Two strictly correlated electrons in a triple dot

In continuous three-dimensional space, the density ρ is a sum of normalized Gaussians ∝ exp(−a|r − R|²) with centres R on the z axis: weight 0.75 with a = 1 at z = 0, weight 1 with a = 1 at z = 1.5 and weight 0.25 with a = 2 at z = 4. At distance d the two electrons repel with 1/d. V is the least mean repulsion of any plan, a joint distribution of their positions with density ρ.

Bounds on V are rounded outwards (lower ones down, upper ones up). Percentages come from the printed numbers.

Let s be the distance from the z axis. Each electron has ⟨z⟩ = 1.25, a variance of 2.03 in z, and ⟨s²⟩ = 0.938. The mean d² is at most about 4(2.03 + 0.938), which would need a fixed centre of mass. As 1/d is falling and convex in d², V ≥ 0.290, which misses by 13% of V (in percentages, the best upper bound below stands for V). Independent electrons would repel by 0.619 (uncertified).

Putting them on opposite sides of the axis keeps ρ and maximizes d² = (z − z′)² + (s + s′)², which leaves a transport problem in the half-plane of (z, s). On a mesh, a plan that pairs cells gives an upper bound. A bilinear Kantorovich potential with u(r) + u(r′) ≤ 1/d everywhere gives V ≥ ∫ρu. Both allow for the curvature of 1/d, at most 2/d³, inside the cells, and for the density beyond the mesh.
cells | V ≥ | V ≤ | gap/V | time
18×6 | 0.292 | 0.337 | 14% | 0.2 s
30×10 | 0.3238 | 0.3335 | 2.9% | 0.5 s
48×16 | 0.32965 | 0.33239 | 0.83% | 3 s
72×24 | 0.33102 | 0.33203 | 0.30% | 21 s
108×36 | 0.33145 | 0.33187 | 0.13% | 180 s

Moving the dots, with their shapes fixed (72×24 cells):
centres | V ≥ | V ≤
0, 0.375, 1 | 0.4424 | 0.4441
0, 0.75, 2 | 0.4045 | 0.4059
0, 2.25, 6 | 0.2745 | 0.2754

The rest is uncertified, from the finest mesh. For an electron at a given z, the table has the density per unit length, the mean number to its left, its partner's mean position and distance, u on and off the axis, and half the Hartree potential on the axis, which an independent partner would give. Only the potentials' slopes are comparable.
z | per length | number to the left | partner's z | distance | u, s = 0 | u, s = 0.9 | ½v_H
−1 | 0.16 | 0.06 | 1.6 | 3.0 | 0.105 | 0.080 | 0.54
−0.5 | 0.34 | 0.18 | 1.9 | 2.9 | 0.164 | 0.133 | 0.67
0 | 0.48 | 0.39 | 2.3 | 3.0 | 0.213 | 0.182 | 0.78
0.5 | 0.54 | 0.65 | 2.7 | 3.1 | 0.251 | 0.224 | 0.85
1 | 0.60 | 0.93 | 2.4 | 3.1 | 0.288 | 0.249 | 0.88
1.5 | 0.61 | 1.24 | −0.2 | 2.8 | 0.284 | 0.232 | 0.86
2 | 0.45 | 1.51 | −0.1 | 2.8 | 0.228 | 0.189 | 0.77
2.5 | 0.21 | 1.67 | 0.03 | 3.0 | 0.169 | 0.140 | 0.65
3 | 0.09 | 1.74 | 0.1 | 3.2 | 0.116 | 0.095 | 0.57
3.5 | 0.13 | 1.79 | 0.3 | 3.5 | 0.072 | 0.055 | 0.53
4 | 0.20 | 1.87 | 0.6 | 3.6 | 0.034 | 0.018 | 0.49
4.5 | 0.12 | 1.96 | 0.9 | 3.7 | −0.003 | −0.016 | 0.42

The plan has a correlation coefficient of −0.47 along the axis and −0.85 across it. Its mean d² is 9.449, against the limit of 11.9, and d has mean 3.053 and spread 0.36. With 0.79 electrons below z = 0.75, both lie on one side of it with probability 0.21; the least possible is 0.21, and independence gives 0.52.